The ground-state spin of spins 1/2 on a sawtooth chain of 5 triangles

All 11 sites have spin s = 1/2. H = Σ J Sᵢ·Sⱼ over 15 bonds:
J = 2 on 3–5, 7–9
J = 1 on 1–2, 2–3, 3–4, 4–5, 5–6, 5–7, 6–7, 7–8, 8–9, 9–10, 10–11
J = −1 on 1–3, 9–11
Without diagonalizing, which total spin from 1/2 to 11/2 has the least energy E(S)? M is the total Sᶻ.

Bounds are rounded outwards (lower ones down, upper ones up). Differences and the percentage come from the printed bounds.

Lieb–Mattis fails on the loop 3–4–5–3, with its 3 antiferromagnetic bonds. A best collinear state turns 2, 5, 7, 10 down and frustrates 3–4, 5–7, 8–9, for an energy −4.25 + 2×0.75 = −2.75 and |M| = 3/2. Others tie with it at |M| = 1/2.

S(A) sums the spins on the sites A, and a ⊗ b → c gives the sizes of two spins and of their sum. In a coupled state Sᵢ acts as gᵢS(A) (projection theorem), with g = 1 at first. Joining A to B adds the energy K times the product S(A)·S(B), where K = Σ J gᵢgⱼ over the bonds between them:
  Align S(6,9) to 1: g = 1/2.
  Align S(8,10) to 1: g = 1/2.
  S₁ with S₂, 1/2 ⊗ 1/2 → 0: product (0 − 0.75 − 0.75)/2 = −0.75, K = 1, energy −0.75.
  S₃ with S₅, 1/2 ⊗ 1/2 → 0: product (0 − 0.75 − 0.75)/2 = −0.75, K = 2, energy −1.5.
  S(6,9) with S₇, 1 ⊗ 1/2 → 1/2: product (0.75 − 2 − 0.75)/2 = −1, K = 1×(1/2) + 2×(1/2) = 1.5, energy −1.5; g scales by (2 − 1)/0.75 = 4/3 and −1/3.
  S(6,7,9) with S₁₁, 1/2 ⊗ 1/2 → 1: product (2 − 0.75 − 0.75)/2 = 0.25, K = −1×(2/3) = −2/3, energy −1/6; g scales by 1/2 and 1/2.
  S(6,7,9,11) with S(8,10), 1 ⊗ 1 → 0: product (0 − 2 − 2)/2 = −2, K = 1×(−1/6)×(1/2) + 2×1×(1/3)×(1/2) + 1×(1/2)×(1/2) = 0.5, energy −1.
So min E ≤ −0.75 − 2×1.5 − 1/6 − 1 = −59/12, with S = 1/2 carried by S₄. A matrix-product state certifies E(1/2) ≤ −5.3382. Any sector with a lower bound above that is out.

Split H − M into solvable pieces, whose minima add up to a lower bound. M′ is a piece's own M:
  S₁·S₂ − M′ is least at 1/2 ⊗ 1/2 → 0: −0.75 − 1×0 = −0.75; likewise S₁₀·S₁₁
  −S₁·S₃ is least at 1/2 ⊗ 1/2 → 1: −0.25; likewise S₉·S₁₁
  S₃·S(2,5) is least at 1/2 ⊗ 1 → 1/2: −1; likewise S₉·S(7,10)
  0.5 S(3,4,5)² − M′ is least at spin 1/2: 0.5×0.75 − 1×(1/2) = −0.125; likewise S(7,8,9)²
  0.5 S(5,6,7)² is least at spin 1/2: 0.5×0.75 = 0.375
Bonds in several pieces get their full J: 2×1 = 2 on 3–5 (and bonds equivalent by symmetry). The pieces' fields total 1 on 1…5, 7…11; 0 on 6. The field missing on single spins costs at most 1×(1/2) = 0.5. Subtract the squares' s(s+1) terms, 3.375. The sum is −2×0.75 − 2×0.25 − 2×1 − 2×0.125 + 0.375 − 0.5 − 3.375 = −7.75, so at M = S, E(S) ≥ −7.75 + S. That reaches −5.3382 at S ≈ 2.41, and excludes S ≥ 5/2.

A moment bound minimizes ⟨H⟩ requiring only ⟨O†O⟩ ≥ 0 for spin polynomials O of a given degree (at degree 3, scalars and vectors on connected sites), and that S² acts as S(S+1) in the moments used. Optimality adds two facts about a sector's lowest state: ⟨[H, Sᵢ·Sⱼ×Sₖ]⟩ = 0, and ⟨[O, [H, O]]⟩ ≥ 0 for O = Σ c Sᵢ·Sⱼ. Certified bounds on E(S) (costs are for S = 1/2):
S | multiplets | degree 1 (30 moments, <0.1 s) ≥ | degree 2 (540, 0.5 s) ≥ | + optimality (540, 0.8 s) ≥ | + degree 3 (1176, 2 s) ≥ | trial ≤
1/2 | 132 | −9.0001 | −5.3820 | −5.3658 | −5.3403 | −5.3382
3/2 | 165 | −8.9886 | −5.3048 | −5.2929 | −5.2764 | −5.2750
The spins not listed are already excluded.

Degree 1 removes none; degree 2 removes S = 3/2. E(1/2) is enclosed to 0.0021 (0.039% of 5.3382). So the ground state has S = 1/2. The lowest level of another spin lies between −5.2764 + 5.3382 = 0.0618 and −5.275 + 5.3403 = 0.0653 higher.

Uncertified, symmetrized ⟨Sᵢ·Sⱼ⟩ at S = 1/2 in the last relaxation (trial state in brackets), for one bond of each symmetry class: −0.66 (−0.66) on 1–2, 0.19 (0.19) on 1–3, −0.27 (−0.27) on 2–3, −0.22 (−0.22) on 3–4, −0.56 (−0.56) on 3–5, 0.11 (0.11) on 4–5, −0.30 (−0.30) on 5–6, −0.01 (−0.01) on 5–7.